Staging in an intercalation compound, with V₄, V₅, V₆, V₇, V₈ and μ

Each gallery of an infinite layered host is empty or full, n = 0 or 1, and full galleries must be at least 4 apart. The energy is the sum over i of w = V₄nᵢ₋₄nᵢ + V₅nᵢ₋₅nᵢ + V₆nᵢ₋₆nᵢ + V₇nᵢ₋₇nᵢ + V₈nᵢ₋₈nᵢ − μnᵢ. Bound the least energy per gallery, E₀, over all sequences, for (V₄, V₅, V₆, V₇, V₈, μ) = (6, 6, 4, −1, −1, 13), (−2, 1, 2, −1, 2, 4) and (−9, 8, −4, 7, 6, 11).

A sequence is a walk v → v′ on 19 states, the last eight symbols, and w(x) is the cost of appending x, with × if that is forbidden. For any function u, u(v′) − u(v) telescopes, so E₀ ≥ min [w + u(v′) − u(v)] over all steps. Any cycle's mean cost is an upper bound, and the best u reaches the minimum mean cycle.

For (6, 6, 4, −1, −1, 13), no step is cheaper than appending 1 to 01000000, so E₀ ≥ −1 − 13 = −14. Let fₖ(v) = min [w + fₖ₋₁(v′)], with f₀ = 0, be the least cost of k steps from v.

v | w(0) | w(1) | f₁ | f₂ | f₃ | f₄ | f₅ | f₆
00000000 | 0 | −13 | −13 | −13 | −13 | −13 | −20 | −20
00000001 | 0 | × | 0 | 0 | 0 | −7 | −7 | −9
00000010 | 0 | × | 0 | 0 | −7 | −7 | −9 | −14
00000100 | 0 | × | 0 | −7 | −7 | −9 | −14 | −15
00001000 | 0 | −7 | −7 | −7 | −9 | −14 | −15 | −15
00010000 | 0 | −7 | −7 | −9 | −14 | −14 | −14 | −16
00010001 | 0 | × | 0 | 0 | 0 | −8 | −8 | −9
00100000 | 0 | −9 | −9 | −14 | −14 | −14 | −16 | −21
00100001 | 0 | × | 0 | 0 | 0 | −7 | −7 | −9
00100010 | 0 | × | 0 | 0 | −8 | −8 | −9 | −14
01000000 | 0 | −14 | −14 | −14 | −14 | −14 | −21 | −21
01000001 | 0 | × | 0 | 0 | 0 | −7 | −7 | −9
01000010 | 0 | × | 0 | 0 | −7 | −7 | −9 | −14
01000100 | 0 | × | 0 | −8 | −8 | −9 | −14 | −16
10000000 | 0 | −14 | −14 | −14 | −14 | −14 | −21 | −21
10000001 | 0 | × | 0 | 0 | 0 | −7 | −7 | −9
10000010 | 0 | × | 0 | 0 | −7 | −7 | −9 | −14
10000100 | 0 | × | 0 | −7 | −7 | −9 | −14 | −15
10001000 | 0 | −8 | −8 | −8 | −9 | −14 | −16 | −16

Cutting the walk into free pieces of k steps gives E₀ ≥ min fₖ/k = −14, −7, −14/3, −7/2, −21/5, −7/2. Karp's algorithm finds the cycle (0001), which gives E₀ ≤ −2, leaving gaps of 600%, 250%, 133%, 75%, 110%, 75%. Gaps are relative to the full range of the energy per gallery, from the minimum to the maximum mean cycle, 2. Take u = min [fₖ + 2k] over k = 0 to 6. Then no excess Δ = w + u(v′) − u(v) + 2 is negative:

v | u | Δ(0) | Δ(1)
00000000 | −11 | 2 | 0
00000001 | 0 | 0 | ×
00000010 | −2 | 0 | ×
00000100 | −4 | 0 | ×
00001000 | −6 | 0 | 1
00010000 | −8 | 0 | 3
00010001 | 0 | 0 | ×
00100000 | −10 | 0 | 3
00100001 | 0 | 0 | ×
00100010 | −2 | 0 | ×
01000000 | −12 | 2 | 0
01000001 | 0 | 0 | ×
01000010 | −2 | 0 | ×
01000100 | −4 | 0 | ×
10000000 | −12 | 3 | 0
10000001 | 0 | 0 | ×
10000010 | −2 | 0 | ×
10000100 | −4 | 0 | ×
10001000 | −6 | 0 | 0

Δ vanishes along 00010001 → 00100010 → 01000100 → 10001000 → 00010001, which repeats (0001), which is stage 4, so E₀ = (V₄ + V₈ − μ)/4 = −2. The only other such cycle, (0000001), shares no state with it, so there is no residual entropy. Now vary μ alone. As E₀ is concave, certificates at the crossings and limits (not shown) prove the whole table.

a ground state | E₀ | range
(0) | 0 | μ ≤ −1
(0000001) | (−1 − μ)/7 | −1 ≤ μ ≤ 13
(0001) | (5 − μ)/4 | μ ≥ 13

For (−2, 1, 2, −1, 2, 4), no step is cheaper than appending 1 to 00001000, so E₀ ≥ −2 − 4 = −6.

v | w(0) | w(1) | f₁ | f₂ | f₃ | f₄ | f₅ | f₆
00000000 | 0 | −4 | −4 | −4 | −4 | −4 | −10 | −10
00000001 | 0 | × | 0 | 0 | 0 | −6 | −6 | −6
00000010 | 0 | × | 0 | 0 | −6 | −6 | −6 | −6
00000100 | 0 | × | 0 | −6 | −6 | −6 | −6 | −10
00001000 | 0 | −6 | −6 | −6 | −6 | −6 | −10 | −10
00010000 | 0 | −3 | −3 | −3 | −5 | −5 | −9 | −9
00010001 | 0 | × | 0 | 0 | 0 | −4 | −4 | −4
00100000 | 0 | −2 | −2 | −5 | −5 | −5 | −8 | −11
00100001 | 0 | × | 0 | 0 | 0 | −6 | −6 | −6
00100010 | 0 | × | 0 | 0 | −4 | −4 | −4 | −5
01000000 | 0 | −5 | −5 | −5 | −5 | −5 | −11 | −11
01000001 | 0 | × | 0 | 0 | 0 | −6 | −6 | −6
01000010 | 0 | × | 0 | 0 | −6 | −6 | −6 | −6
01000100 | 0 | × | 0 | −4 | −4 | −4 | −5 | −8
10000000 | 0 | −2 | −2 | −4 | −4 | −4 | −8 | −10
10000001 | 0 | × | 0 | 0 | 0 | −6 | −6 | −6
10000010 | 0 | × | 0 | 0 | −6 | −6 | −6 | −6
10000100 | 0 | × | 0 | −6 | −6 | −6 | −6 | −10
10001000 | 0 | −4 | −4 | −4 | −4 | −5 | −8 | −9

So E₀ ≥ min fₖ/k = −6, −3, −2, −3/2, −11/5, −11/6. Karp's algorithm finds the cycle (0001), which gives E₀ ≤ −1, leaving gaps of 500%, 200%, 100%, 50%, 120%, 83%. Gaps are relative to the full range, 1. Take u = min [fₖ + k] over k = 0 to 6. Then no excess Δ = w + u(v′) − u(v) + 1 is negative:

v | u | Δ(0) | Δ(1)
00000000 | −5 | 1 | 0
00000001 | −2 | 0 | ×
00000010 | −3 | 0 | ×
00000100 | −4 | 0 | ×
00001000 | −5 | 2 | 0
00010000 | −4 | 0 | 0
00010001 | 0 | 0 | ×
00100000 | −5 | 0 | 2
00100001 | −2 | 0 | ×
00100010 | −1 | 0 | ×
01000000 | −6 | 3 | 0
01000001 | −2 | 0 | ×
01000010 | −3 | 0 | ×
01000100 | −2 | 0 | ×
10000000 | −4 | 0 | 1
10000001 | −2 | 0 | ×
10000010 | −3 | 0 | ×
10000100 | −4 | 0 | ×
10001000 | −3 | 0 | 0

Δ vanishes along 00010001 → 00100010 → 01000100 → 10001000 → 00010001, which repeats (0001), which is stage 4, so E₀ = (V₄ + V₈ − μ)/4 = −1. Other cycles, such as (000010001) and (00000010001), have no excess either. In all, 16 steps on 14 states lie on such cycles. The largest eigenvalue of their adjacency matrix is the root 1.1619 of x⁹ − x⁷ − 1, whose logarithm, 0.150, is the residual entropy per gallery. Now vary μ alone.

a ground state | E₀ | range
(0) | 0 | μ ≤ −3/2
(00000010001) | (−3 − 2μ)/11 | −3/2 ≤ μ ≤ 4
(0001) | −μ/4 | μ ≥ 4

For (−9, 8, −4, 7, 6, 11), no step is cheaper than appending 1 to 00001000, so E₀ ≥ −9 − 11 = −20.

v | w(0) | w(1) | f₁ | f₂ | f₃ | f₄ | f₅ | f₆
00000000 | 0 | −11 | −11 | −11 | −11 | −11 | −31 | −31
00000001 | 0 | × | 0 | 0 | 0 | −20 | −20 | −20
00000010 | 0 | × | 0 | 0 | −20 | −20 | −20 | −20
00000100 | 0 | × | 0 | −20 | −20 | −20 | −20 | −34
00001000 | 0 | −20 | −20 | −20 | −20 | −20 | −34 | −34
00010000 | 0 | −3 | −3 | −15 | −15 | −15 | −23 | −35
00010001 | 0 | × | 0 | 0 | 0 | −14 | −14 | −15
00100000 | 0 | −15 | −15 | −15 | −15 | −15 | −35 | −35
00100001 | 0 | × | 0 | 0 | 0 | −20 | −20 | −20
00100010 | 0 | × | 0 | 0 | −14 | −14 | −15 | −15
01000000 | 0 | −4 | −4 | −5 | −11 | −11 | −24 | −25
01000001 | 0 | × | 0 | 0 | 0 | −20 | −20 | −20
01000010 | 0 | × | 0 | 0 | −20 | −20 | −20 | −20
01000100 | 0 | × | 0 | −14 | −14 | −15 | −15 | −28
10000000 | 0 | −5 | −5 | −11 | −11 | −11 | −25 | −31
10000001 | 0 | × | 0 | 0 | 0 | −20 | −20 | −20
10000010 | 0 | × | 0 | 0 | −20 | −20 | −20 | −20
10000100 | 0 | × | 0 | −20 | −20 | −20 | −20 | −34
10001000 | 0 | −14 | −14 | −14 | −15 | −15 | −28 | −28

So E₀ ≥ min fₖ/k = −20, −10, −20/3, −5, −7, −35/6. Karp's algorithm finds the cycle (0001), which gives E₀ ≤ −7/2, leaving gaps of 471%, 186%, 90%, 43%, 100%, 67%. Gaps are relative to the full range, 7/2. Take u = min [fₖ + (7/2)k] over k = 0 to 6. Then no excess Δ = w + u(v′) − u(v) + 7/2 is negative:

v | u | Δ(0) | Δ(1)
00000000 | −27/2 | 7/2 | 0
00000001 | −6 | 0 | ×
00000010 | −19/2 | 0 | ×
00000100 | −13 | 0 | ×
00001000 | −33/2 | 6 | 0
00010000 | −14 | 0 | 17/2
00010001 | 0 | 0 | ×
00100000 | −35/2 | 29/2 | 0
00100001 | −6 | 0 | ×
00100010 | −7/2 | 0 | ×
01000000 | −13/2 | 0 | 0
01000001 | −6 | 0 | ×
01000010 | −19/2 | 0 | ×
01000100 | −7 | 0 | ×
10000000 | −10 | 0 | 5/2
10000001 | −6 | 0 | ×
10000010 | −19/2 | 0 | ×
10000100 | −13 | 0 | ×
10001000 | −21/2 | 0 | 0

Δ vanishes along 00010001 → 00100010 → 01000100 → 10001000 → 00010001, which repeats (0001), which is stage 4, so E₀ = (V₄ + V₈ − μ)/4 = −7/2. Other cycles, such as (0000010001), have no excess either. In all, 11 steps on 10 states lie on such cycles. The largest eigenvalue of their adjacency matrix is the root 1.1120 of x¹⁰ − x⁶ − 1, whose logarithm, 0.106, is the residual entropy per gallery. Now vary μ alone.

a ground state | E₀ | range
(0) | 0 | μ ≤ −13/2
(0000010001) | (−13 − 2μ)/10 | −13/2 ≤ μ ≤ 11
(0001) | (−3 − μ)/4 | μ ≥ 11